Building the Kantorovich potential of four electrons on 10 sites of a square lattice

A finite lattice model has four electrons, at most one per site. The sites are A (1,0), B (2,0), C (3,0), D (1,1), E (2,1), F (3,1), G (0,2), H (1,2), J (2,2), K (1,3):

    A B C
    D E F
  G H J
    K

The Coulomb pair energy 36/r is rounded to w = 36, 25, 18, 16, 13, 12, 11, 10 at squared distances r² = 1, 2, 4, 5, 8, 9, 10, 13. The mean occupations are ρ = A 0.9, B 0.6, C 0.3, D 0.6, E 0.4, F 0.3, G 0.2, H 0.3, J 0.2, K 0.2. A plan is a mixture of configurations (lists of occupied sites) with these means, and V is the least mean repulsion of any plan. No quantum state with these occupations has less.

The pair energies are
   B  C  D  E  F  G  H  J  K
A 36 18 36 25 16 16 18 16 12
B    36 25 36 25 13 16 18 11
C       16 25 36 10 13 16 10
D          36 18 25 36 25 18
E             36 16 25 36 16
F                11 16 25 13
G                   36 18 25
H                      36 36
J                         25

Given any potential u on the sites, call a configuration's repulsion minus its sum of u its net energy. If c is the lowest of the 210 net energies, averaging gives V ≥ c + Σ u_i ρ_i. Start from the Hartree potential Σ_{j≠i} w_ij ρ_j, rounded: u = A 78, B 93, C 79, D 96, E 105, F 80, G 69, H 88, J 86, K 62. The lowest is ACEH, with c = 124 − 78 − 79 − 105 − 88 = −226, so V ≥ −226 + 343.1 = 117.1.

If every lowest configuration has at most k electrons in a set S, but ρ(S) > k, raising u on S by δ gains δ(ρ(S) − k), until a fuller configuration ties. Each step scans many sets for an S with a large gain. It lists the configurations that are lowest, then one that ties with them soonest and its present net energy. A site written twice counts double, and is raised by 2δ.
1. S = AB has ρ = 1.5 but gets 1 from ACEH. ABFH has 2 there, at 127 − 78 − 93 − 80 − 88 = −212, so δ = 14. Now u = (92, 107, 79, 96, 105, 80, 69, 88, 86, 62), c = −240, V ≥ 124.1.
2. S = AD has ρ = 1.5 but gets 1 from ABFH, ACEH. ACDJ has 2 there, at 127 − 92 − 79 − 96 − 86 = −226, so δ = 14. Now u = (106, 107, 79, 110, 105, 80, 69, 88, 86, 62), c = −254, V ≥ 131.1.
3. S = ABCDEFGK has ρ = 3.5 but gets 3 from ABFH, ACDJ, ACEH. ACEG has 4 there, at 110 − 106 − 79 − 105 − 69 = −249, so δ = 5. Now u = (111, 112, 84, 115, 110, 85, 74, 88, 86, 67), c = −269, V ≥ 133.6.
4. S = ABDE has ρ = 2.5 but gets 2 from ABFH, ACDJ, ACEG, ACEH, BDFG, BDFK. ABDJ has 3 there, at 156 − 111 − 112 − 115 − 86 = −268, so δ = 1. Now u = (112, 113, 84, 116, 111, 85, 74, 88, 86, 67), c = −271, V ≥ 134.1.
5. S = ADEFGHJK has ρ = 3.1 but gets 3 from ABDJ, ABFH, ACDJ, ACEG, ACEH, BDFG, BDFK. ADFK has 4 there, at 113 − 112 − 116 − 85 − 67 = −267, so δ = 4. Now u = (116, 113, 84, 120, 115, 89, 78, 92, 90, 71), c = −283, V ≥ 134.5.
6. S = ABDEGHK has ρ = 3.2 but gets at most 3 from ABDJ, ABFH, ACDJ, ACEG, ACEH, ADFK, BDFG, BDFK. ABDK has 4 there, at 138 − 116 − 113 − 120 − 71 = −282, so δ = 1. Now u = (117, 114, 84, 121, 116, 89, 79, 93, 90, 72), c = −286, V ≥ 134.7.
7. S = ABCDEF has ρ = 3.1 but gets 3 from ABDJ, ABDK, ABFH, ACEG, ACEH, ADFK, BDFG, BDFK. ABDF has 4 there, at 156 − 117 − 114 − 121 − 89 = −285, so δ = 1. Now u = (118, 115, 85, 122, 117, 90, 79, 93, 90, 72), c = −289, V ≥ 134.8.
8. S = ABDEEFGHJK has ρ = 4.1 but gets 4 from ABDF, ABDJ, ABDK, ABFH, ACEG, ACEH, ADFK, BDFG, BDFK. ABEG has 5 there, at 142 − 118 − 115 − 117 − 79 = −287, so δ = 2. Now u = (120, 117, 85, 124, 121, 92, 81, 95, 92, 74), c = −297, V ≥ 135.

The lowest configurations can now be mixed into ρ, and such a plan attains the bound:
probability | configuration | repulsion | sum of u
0.3 | ACEH | 18 + 25 + 18 + 25 + 13 + 25 = 124 | 421
0.2 | ABDJ | 36 + 36 + 16 + 25 + 18 + 25 = 156 | 453
0.1 | ABDF | 36 + 36 + 16 + 25 + 25 + 18 = 156 | 453
0.1 | ABDK | 36 + 36 + 12 + 25 + 11 + 18 = 138 | 435
0.1 | ABEG | 36 + 25 + 16 + 36 + 13 + 16 = 142 | 439
0.1 | ADFK | 36 + 16 + 12 + 18 + 18 + 13 = 113 | 410
0.1 | BDFG | 25 + 25 + 13 + 18 + 25 + 11 = 117 | 414
Hence V = 0.3·124 + 0.2·156 + 0.1·156 + 0.1·138 + 0.1·142 + 0.1·113 + 0.1·117 = 135, which is 36.69 below the mean field, Σ_{i<j} w_ij ρ_i ρ_j = 171.69. Relative to that 36.69, the gap was 49% initially, 11% after step 2, 2.5% after step 4, 0.82% after step 6 and 0.55% after step 7.

Since c doesn't depend on ρ, the same u is a tangent bound for every other density:
charge moved | tangent bound | exact | an optimal plan
0.1 from H to F | 135 − 0.1·3 = 134.7 | 134.7 | 0.2 ABDF + 0.2 ABDJ + 0.2 ACEH + 0.1 ABEG + 0.1 ACEG + 0.1 ADFK + 0.1 BDFK
0.3 from B to J | 135 − 0.3·25 = 127.5 | 129.7 | 0.3 ACEH + 0.2 ADFJ + 0.1 ABDJ + 0.1 ABGJ + 0.1 ADEK + 0.1 ADFK + 0.1 BDGJ
0.3 from F to H | 135 + 0.3·3 = 135.9 | 139.5 | 0.3 ABDH + 0.3 ACEH + 0.1 ABDK + 0.1 ABGJ + 0.1 ADEK + 0.1 BDGJ
0.4 from A to E | 135 + 0.4·1 = 135.4 | 138.7 | 0.2 ACEH + 0.2 BDEK + 0.2 BDFJ + 0.1 ABEH + 0.1 ACDE + 0.1 AEFG + 0.1 BDEG